A ladder of bounds on the lowest ¹Σ⁺ level of two electrons on charges 3/4 and 1/2 at R = 1.5 bohr

Two electrons move in the continuum around fixed point charges: X(1) and X(2) are a distance R apart, where R = 1.5. In atomic units Ĥ = h₁ + h₂ + 1/r₁₂, with h = −∇²/2 − (3/4)/r_X(1) − (1/2)/r_X(2). Energies omit the Coulomb energy among the centres, (3/8)/1.5 = 0.25. The point group is C∞v, of whose rotations about the z axis only multiples of 45° are used to sort the states. In the sector ¹Σ⁺ (totally symmetric), the levels are E₀ ≤ E₁ ≤ …, with each multiplet counted once. Enclose E₀.

Bounds are rounded outwards (lower ones and ρ down, upper ones up). Percentage gaps come from the printed numbers.

The simplest bound unites the centres. With the hydrogen-like g_A = −∇²/2 − 1.25/r_A, h = (3/5)g_X(1) + (2/5)g_X(2), so dropping the repulsion and filling each g's shells gives at least −1.5625 for singlets (1s²). The states of h below −0.041 are counted by the eigenvalues above 1 of its Birman–Schwinger kernel. Expanding that in 1300 Sturmians, with a bound on the rest, shows that eigenvalue number 31 is at most 0.894, so there are only 30: 10×σ + 6×π + 3×δ + φ. Gaussian orbitals |i⟩ approximate those, and 5×σ + 3×π + δ more allow for correlation. Bounds on their residuals prove h ≥ Σ eᵢ|i⟩⟨i| − 0.041(1 − P), where P projects on all 43. These are the main ones used below, with their radius about the centre of charge, their mean inverse distance from each kind of centre (which shows where they sit) and their e:

orbital | √⟨r²⟩ | ⟨1/r_X(1)⟩ | ⟨1/r_X(2)⟩ | e
1σ | 1.81 | 0.86 | 0.72 | −0.5876
2σ | 3.94 | 0.37 | 0.39 | −0.2165
3σ | 5.99 | 0.26 | 0.24 | −0.1684
4σ | 10 | 0.15 | 0.16 | −0.0926
5σ | 8.9 | 0.14 | 0.14 | −0.0879

¹Σ⁺ has 15·16/2 (σ⊗σ) + 9·10/2 (π⊗π) + 4·5/2 (δ⊗δ) + 1·2/2 (φ⊗φ) = 176 configurations. Without repulsion a configuration has its bare energy, the sum of its e. A state with an electron outside P is only known to lie above −0.5876 − 0.041 = −0.6286, a ceiling on every bound from these orbitals. Bazley's projection restores part of the repulsion: by Cauchy–Schwarz, 1/r₁₂ is at least the operator that is (Q r₁₂ Q)⁻¹ on a set Q of configurations and 0 elsewhere, so that replacement lowers every level.

Alone in Q, a configuration is lifted by 1/⟨r₁₂⟩, which is less than its true ⟨1/r₁₂⟩, while the others stay at their bare energies. The lowest few are:

sector | configuration | bare | ⟨r₁₂⟩ | bare + 1/⟨r₁₂⟩ | ⟨1/r₁₂⟩
¹Σ⁺ | (1σ)² | −0.5876 − 0.5876 = −1.1752 | 2.300 | −0.74 | 0.580
¹Σ⁺ | 1σ 2σ | −0.5876 − 0.2165 = −0.8041 | 3.659 | −0.53 | 0.379
¹Σ⁺ | 1σ 3σ | −0.5876 − 0.1684 = −0.7560 | 5.755 | −0.58 | 0.243
¹Σ⁺ | 1σ 4σ | −0.5876 − 0.0926 = −0.6802 | 9.499 | −0.57 | 0.153
¹Σ⁺ | 1σ 5σ | −0.5876 − 0.0879 = −0.6755 | 8.431 | −0.56 | 0.142

With Q made of all configurations of the lowest orbitals (20 s in all), each sector's first two levels are bounded as follows:

orbitals | size of Q in ¹Σ⁺ | E₀ ≥ | E₁ ≥
1 | 1 | −0.8041 | −0.7560
2 | 3 | −0.7560 | −0.7387
4 | 4 | −0.7560 | −0.7372
5 | 7 | −0.7383 | −0.6802
7 | 16 | −0.7378 | −0.6662
13 | 22 | −0.7372 | −0.6662
17 | 52 | −0.7366 | −0.6330
30 | 83 | −0.7361 | ceiling
36 | 117 | −0.7319 | ceiling
43 | 176 | −0.7159 | ceiling

For a normalized ψ of K symmetrized correlated Gaussians, λ = ⟨Ĥ⟩ is an upper bound and r = (Ĥ − λ)ψ is the residual. If λ < ρ ≤ E₁, then (Ĥ − E₀)(Ĥ − ρ) ≥ 0, which gives Temple's E₀ ≥ λ − ‖r‖²/(ρ − λ). Even with half its kinetic energy, h is certified to stay above −0.94. So with T the electrons' kinetic energy and any s > 0, Ĥ + c ≥ (T + s)/2 for c = 1.88 + s/2. Dividing the product by Ĥ + c discounts the residual's short wavelengths, and gives the weighted bound E₀ ≥ λ − μ(ρ + c)/(ρ − λ) for a certified μ ≥ 2⟨r|(T + s)⁻¹|r⟩. Both norms are rounded up far enough to cover the rounding of λ.

¹Σ⁺ has ρ = −0.629, s = 0.5 and c = 2.13:

K | λ | ‖r‖² | μ | Temple's bound | weighted bound | seconds
4 | −0.694 | 0.173 | 0.0278 | −3.36 | −1.336 | 0.2
8 | −0.705 | 0.105 | 0.00756 | −2.09 | −0.855 | 0.4
16 | −0.7077 | 0.0535 | 0.00129 | −1.388 | −0.7324 | 1.0
32 | −0.70822 | 0.0206 | 0.000189 | −0.969 | −0.71181 | 2.1
64 | −0.708293 | 0.00880 | 1.77×10⁻⁵ | −0.820 | −0.708629 | 5.1
128 | −0.7082991 | 0.00299 | 1.48×10⁻⁶ | −0.7461 | −0.7083272 | 13
256 | −0.70829964 | 0.00162 | 1.26×10⁻⁷ | −0.7288 | −0.70830203 | 44

In the last row ρ − λ = 0.07929964, so the weighted bound subtracts 1.26×10⁻⁷·1.501/0.07929964 ≤ 0.00000239.

Here are the lower bounds together. In brackets is each one's gap to the best upper bound, relative to the ionization energy (the ion's ground energy, from a separate trial function, less this level's upper bound: −0.588 + 0.708 = 0.120 for ¹Σ⁺).

method | ¹Σ⁺
united centres | −1.563 (712%)
bare | −1.1752 (389%)
Bazley, one configuration | −0.8041 (80%)
Bazley, 43 orbitals | −0.7159 (6.3%)
Temple | −0.7288 (17%)
weighted | −0.70830203 (0.0020%)
E₀ ∈ | [−0.70830203, −0.70829964]

Adding 0.25 for the centres puts ¹Σ⁺ below −0.458, at least 0.051 below separated centres with one 1s electron on a charge 3/4 and one 1s electron on a charge 1/2 (−9/32 − 1/8 = −0.40625). The last trial functions have these means, which are not bounds (Σ runs over the electrons, and equivalent centres are averaged):

state | kinetic energy | r₁₂ | 1/r₁₂ | Σ1/r_X(1) | Σ1/r_X(2)
¹Σ⁺ | 0.507 | 3.58 | 0.360 | 1.318 | 1.174